A moment bootstrap for the t–J model on the two-leg ladder with flux π at n = 1/3

Spin-½ electrons move on an infinite one-dimensional lattice with sites A and B in each cell, and the operators c are projected so that no site is doubly occupied. Each cell's bonds, with the far end's cell offset in brackets, are of two types:
  α: A–A(1), with t = 1, J = 2; B–B(1), with t = −1, J = 2
  β (rungs): A–B, with t = 0.5, J = 0.5
Each site has three bonds.

  H = Σ_bonds [−t T_ij + J(S_i·S_j − (1/4) n_i n_j)],

with T_ij = Σ_σ (c†_iσ c_jσ + h.c.), n_i = n_i↑ + n_i↓ and S_i the spin at i. There are n = 1/3 electrons per site, or 2/3 per cell, and e is the ground-state energy per site. Which families of operators raise the lower bound on e most?

Bounds on e are rounded outwards (lower ones down, upper ones up). Gaps and percentages come from the rounded bounds.

For any operators O_a, the matrix ⟨O_a† O_b⟩ is positive semidefinite. The expectation values (moments) of a ground state averaged over the symmetries of H obey this. So the least energy of all symmetric moments that do, and that have the given density, is a lower bound, which a sum of squares certifies. Symmetries may change signs of c, so within a type a hopping on a bond of opposite t counts with a minus sign. Sites are named by position, so B1 is site B of cell 1. The equation of motion
  [c↑(A1), H] = −[c↑(A0) + c↑(A2)] − 0.5 c↑(B1) − 0.5 [n(A0) + n(A2)] c↑(A1) + ([S(A0) + S(A2)]·σ c(A1))↑ + 0.5 n(A1) [c↑(A0) + c↑(A2)] − (S(A1)·σ [c(A0) + c(A2)])↑ − 0.125 n(B1) c↑(A1) + 0.25(S(B1)·σ c(A1))↑ + 0.25 n(A1) c↑(B1) − 0.5(S(A1)·σ c(B1))↑
suggests which O to try, with σ the Pauli matrices.

Positive density matrices on single bonds, kept throughout, give e ≥ −0.8334. At that optimum the amplitudes g = ⟨c†_i↑ c_j↑⟩ around a site have Σg² = 2 × 0.046² + 0.167² ≈ 0.032, within Pauli's limit ⟨n↑⟩(1 − ⟨n↑⟩) = 0.167 × 0.833 ≈ 0.139. Operators are taken from windows: those of radius 0 to 7, counted in bonds, around the sites A0 A1 hold 2, 6, 10, 14, 18, 22, 26 and 30 sites. Taking as O every c_i and c†_i in the largest window gains nothing at this precision. That optimum has Σg² = 2 × 0.00009² + 0.167² ≈ 0.028. The site is empty, spin up or spin down with probabilities 0.667, 0.1665 and 0.1665, and Cauchy–Schwarz limits Σg² to 0.667 × 0.1665 ≈ 0.111.

Upper bounds come from trial states. Uncorrelated sites, filled at random, have energy −0.0625. A Fermi sea with one fixed spin direction on each site (a net spin of 0.17 per site) gives e ≤ −0.5768. Matrix-product states of bond dimension 16, 40 and 100 give e ≤ −0.6436, −0.6556 and −0.6593. A gap is the distance from a lower bound to −0.6593, relative to the energy −0.0625 + 0.6593 = 0.5968 gained over the uncorrelated sites.

Each round now tries every remaining family and keeps the best. One-site operators fill the window of radius 3, and the others that of radius 2, which has 12 bonds. Here a pair i, j is a bond; a triple i, j, k is any three connected sites; l is two bonds from i; ñ_i = n_i − 2/3. Adjoints and all spin components are included. The 4-site ρ is the density matrix of the sites A0 B0 A1 B1. A ground state also has ⟨[H, O]⟩ = 0, which is tried for number-conserving O of low degree whose equation needs no new moments. Each entry is the rise of the rounded lower bound, in percent of the distance 0.1741 from −0.8334 to the upper bound, and 0 stands for anything under 0.05.
family | new moments at first | round 1 | round 2 | round 3 | round 4 | round 5 | round 6
{n_i, S_i, c†_i c_j} | 108 | 41.2 | 3.4 | 0.3 | 0.2 | 0 | 0
c_i c_j | 30 | 0 | 0 | 0 | 0 | 0 | 0
ñ_i c_j | 90 | 8.0 | 0.3 | 4.9 | 2.6 | kept | kept
S_i c_j | 125 | 65.2 | 6.3 | kept | kept | kept | kept
S_i S_j | 40 | 0 | 0 | 0 | 0 | 0 | 0
ñ_i ñ_j | 16 | 0 | 0 | 0 | 0 | 0 | 0
c_i c_j c_k | 209 | 0 | 0 | 0 | 0 | 0.3 | kept
S_i c_l | 182 | 0 | 0.3 | 5.1 | kept | kept | kept
4-site ρ | 34 | 71.2 | kept | kept | kept | kept | kept
⟨[H, O]⟩ = 0 | 0 | no equations | no equations | no equations | no equations | 0.3 | 0.3
Once S_i c_j is in, the gain from S_i c_l grows from 0.3% to 5.1%. Once S_i c_j is in, the gain from ñ_i c_j grows from 0.3% to 4.9%. Most of what S_i c_j offered in round 1 is also supplied by 4-site ρ. Most of what {n_i, S_i, c†_i c_j} offered in round 1 is also supplied by 4-site ρ.

In the ladder each row adds to those above it. The last columns are some uncertified means at one optimum. Sums and limits use their unrounded values.
added | moments | largest matrix | seconds for this solve alone | lower bound | gap | T_ij on α | S_i·S_j on α | n_i n_j on α | T_ij on β | S_i·S_j on β | Σg² | its Cauchy–Schwarz limit
bonds only | 7 | 2 | <0.1 | −0.8334 | 29% | 0.184 | −0.181 | 0.241 | 0.667 | 0.000 | 0.032 | 0.111
c_i | 28 | 30 | <0.1 | −0.8334 | 29% | 0.0004 | −0.250 | 0.333 | 0.667 | 0.000 | 0.028 | 0.111
4-site ρ | 62 | 30 | <0.1 | −0.7095 | 8.4% | 0.627 | −0.014 | 0.018 | 0.017 | −0.125 | 0.049 | 0.111
S_i c_j | 177 | 54 | 0.1 | −0.6985 | 6.6% | 0.487 | −0.057 | 0.084 | 0.147 | −0.036 | 0.031 | 0.111
S_i c_l | 464 | 82 | 0.5 | −0.6896 | 5.1% | 0.493 | −0.052 | 0.081 | 0.158 | −0.021 | 0.032 | 0.111
ñ_i c_j | 660 | 106 | 0.9 | −0.6850 | 4.3% | 0.486 | −0.052 | 0.079 | 0.184 | −0.014 | 0.032 | 0.111
c_i c_j c_k | 813 | 106 | 1 | −0.6844 | 4.2% | 0.485 | −0.052 | 0.079 | 0.183 | −0.014 | 0.031 | 0.111
⟨[H, O]⟩ = 0 | 813 | 106 | 1 | −0.6839 | 4.1% | 0.486 | −0.052 | 0.079 | 0.180 | −0.014 | 0.031 | 0.111
all the others at once | 1018 | 106 | 1 | −0.6837 | 4.1% | 0.487 | −0.051 | 0.078 | 0.178 | −0.015 | 0.032 | 0.111
A spin with three neighbours has Σ_j S_i·S_j ≥ −1.25. In the row 'c_i', a site holds a spin with probability 0.333, which allows −0.416, yet the sum is −0.500. The later rows respect this to 0.01.

From the bound −0.6839 after round 6, leaving out S_i c_j costs 0.0241; c_i costs 0.0146; ñ_i c_j costs 0.0057; S_i c_l costs 0.0046; 4-site ρ costs 0.0032; c_i c_j c_k costs 0.0006; ⟨[H, O]⟩ = 0 costs 0.0005.

The gap 0.0244 of the best bound splits among the terms of H by the difference of their uncertified means (each T as on the first bond of its type):
term | coefficient per site | mean in the bound | in the best trial state | part of the gap
T_ij on α bonds | −1 | 0.4870 | 0.4915 | −0.005
S_i·S_j on α bonds | 2 | −0.0514 | −0.0449 | 0.013
n_i n_j on α bonds | −0.5 | 0.0780 | 0.0743 | 0.002
T_ij on β bonds | −0.25 | 0.1779 | 0.1311 | 0.012
S_i·S_j on β bonds | 0.25 | −0.0152 | −0.0060 | 0.002
n_i n_j on β bonds | −0.0625 | 0.1048 | 0.1086 | −0.0002

Result: −0.6837 ≤ e ≤ −0.6593, a gap of 4.1%. The best mean-field energy found, −0.5768, is too high by 0.0825 to 0.1069.